Weighted Anderson clusters for a spin-(3/2, 1, ½) Heisenberg strip with three sites, one square and one pendant spin per cell

Each cell n ∈ ℤ has spins aₙ, bₙ and cₙ of lengths 3/2, 1 and ½ (ħ = 1), and

H = Σₙ [aₙ·bₙ + aₙ·aₙ₊₁ + bₙ·cₙ + bₙ·bₙ₊₁].

Bound the ground-state energy per cell, e, by sharing each coupling among its copies in a finite cluster, equally and then optimally.

Gaps and percentage ranges come from the printed, rounded bounds, and the ranges are rounded outwards (lower ends down, upper ends up).

If the translates of K add up to H, then e is at least K's lowest level. All bounds are verified and rounded outwards. On the consecutive sites a₁, b₁, c₁, a₂, b₂ (written a₁…b₂), equal shares give

K = (1/2) (a₁·b₁ + a₂·b₂) + a₁·a₂ + b₁·c₁ + b₁·b₂.

The lowest sectors of K begin at −7.283 for total spin ½ (10 multiplets), −6.235 for 3/2 (15), −4.456 for 5/2 (14) and −1.945 for 7/2 (9). So e ≥ −7.283.

On b₁…b₃, equal shares give

K = (1/2) (a₂·b₂ + a₃·b₃ + b₁·c₁ + b₂·c₂ + b₁·b₂ + b₂·b₃) + a₂·a₃.

The lowest sectors of K begin at −6.613 for total spin 0 (25 multiplets), −7.065 for 1 (64), −6.448 for 2 (77) and −5.334 for 3 (65). So e ≥ −7.065.

The lowest multiplet has ⟨a₂·b₂⟩ = −1.65 and ⟨a₃·b₃⟩ = −1.84; ⟨b₁·c₁⟩ = −0.95 and ⟨b₂·c₂⟩ = −0.63; ⟨b₁·b₂⟩ = −1.14 and ⟨b₂·b₃⟩ = −1.29. To first order, moving part of a positive coupling to a copy with a higher mean raises the level. Optimizing and rounding gives

K = 0.75 a₂·b₂ + 0.25 a₃·b₃ + a₂·a₃ + b₂·c₂ + 0.5 b₁·b₂ + 0.5 b₂·b₃.

The lowest sectors of K begin at −6.449 for total spin 0, −6.954 for 1, −6.954 for 2 and −6.018 for 3. So e ≥ −6.954. These shares leave c₁ out altogether. This cluster's −6.951 in the table below uses the shares before rounding.

Matrix-product states of bond dimension χ give e ≤ −5.788 (χ = 2), −6.140 (χ = 4), −6.211 (χ = 8), −6.232 (χ = 16), −6.239 (χ = 32) and −6.241 (χ = 48). For 7 of the 11 clusters tried, picked by their results, the table has the lower bound with equal shares, that level's total spin, and the bound with optimized shares. A gap is the distance to −6.241 as a fraction of |e| ≈ 6.241.

cluster | spins | states | equal shares | total spin | gap | optimized | gap | time
a₁…b₂ | 5 | 288 | −7.283 | ½ | 17% | −7.254 | 16% | 0.03 s
a₁…c₂ | 6 | 576 | −7.254 | 0 | 16% | −7.254 | 16% | 0.02 s
c₁…c₃ | 7 | 1152 | −7.254 | ½ | 16% | −7.254 | 16% | 0.02 s
b₁…b₃ | 7 | 1728 | −7.065 | 1 | 13% | −6.951 | 11% | 0.1 s
a₁…a₃ | 7 | 2304 | −6.699 | 3/2 | 7.3% | −6.678 | 7.0% | 0.09 s
a₁…b₃ | 8 | 6912 | −6.707 | ½ | 7.5% | −6.557 | 5.1% | 0.3 s
a₁…c₃ | 9 | 13824 | −6.615 | 1 | 6.0% | −6.529 | 4.6% | 0.4 s

So −6.529 ≤ e ≤ −6.241. The lower bound comes from the row a₁…c₃, whose shares are listed below. The cluster c₁…c₃, which cuts a₁·a₂, b₁·c₁, b₁·b₂ on the left and a₃·a₄, b₃·b₄ on the right, leaves an optimized gap of 1.013, which is 2.3 times the 0.437 of a₁…a₃, which cuts a₀·a₁, b₀·b₁ on the left and a₃·b₃, a₃·a₄, b₂·b₃ on the right. On a₁…a₃ optimizing gains 0.021. With the rest kept equal, reweighting aₙ·bₙ alone recovers 99% of the unrounded gain; aₙ·aₙ₊₁ alone, 5%; bₙ·cₙ alone, 35% (separate gains need not add up).

On a₁…c₃, the rounded shares below, listed from left to right, prove e ≥ −6.529. At the optimum, some state of the lowest level gives all copies of a term one mean. The means are uncertified.

term | copies' means at equal shares | new shares | common mean at the optimum | trial state
aₙ·bₙ | −1.90, −1.56, −1.90 | 0.08, 0.84, 0.08 | −1.795 | −1.776
aₙ·aₙ₊₁ | −2.88, −2.88 | 0.5, 0.5 | −2.827 | −2.637
bₙ·cₙ | −0.69, −0.69, −0.69 | 0.16, 0.68, 0.16 | −0.703 | −0.718
bₙ·bₙ₊₁ | −1.26, −1.26 | 0.5, 0.5 | −1.204 | −1.110

The classical energy is −5.25, so fluctuations deepen it by 18.8 to 24.4%. Linear spin-wave theory gives −6.1965, above [−6.529, −6.241].

With coupling J on bₙ·bₙ₊₁, the cluster b₁…b₃ has these rounded best shares. The upper bounds use χ ≤ 16.

J | equal-share bound | shares of aₙ·bₙ | bₙ·cₙ | bₙ·bₙ₊₁ | e ≥ | e ≤
0.25 | −6.249 | 0.75, 0.25 | 0, 1 | 0.25, 0 | −6.168 | −5.471
0.5 | −6.492 | 0.7, 0.3 | 0.1, 0.9 | 0.3, 0.2 | −6.404 | −5.705
1.5 | −7.697 | 0.75, 0.25 | 0, 1 | 0.75, 0.75 | −7.562 | −6.805
2 | −8.362 | 0.75, 0.25 | 0, 1 | 1, 1 | −8.206 | −7.405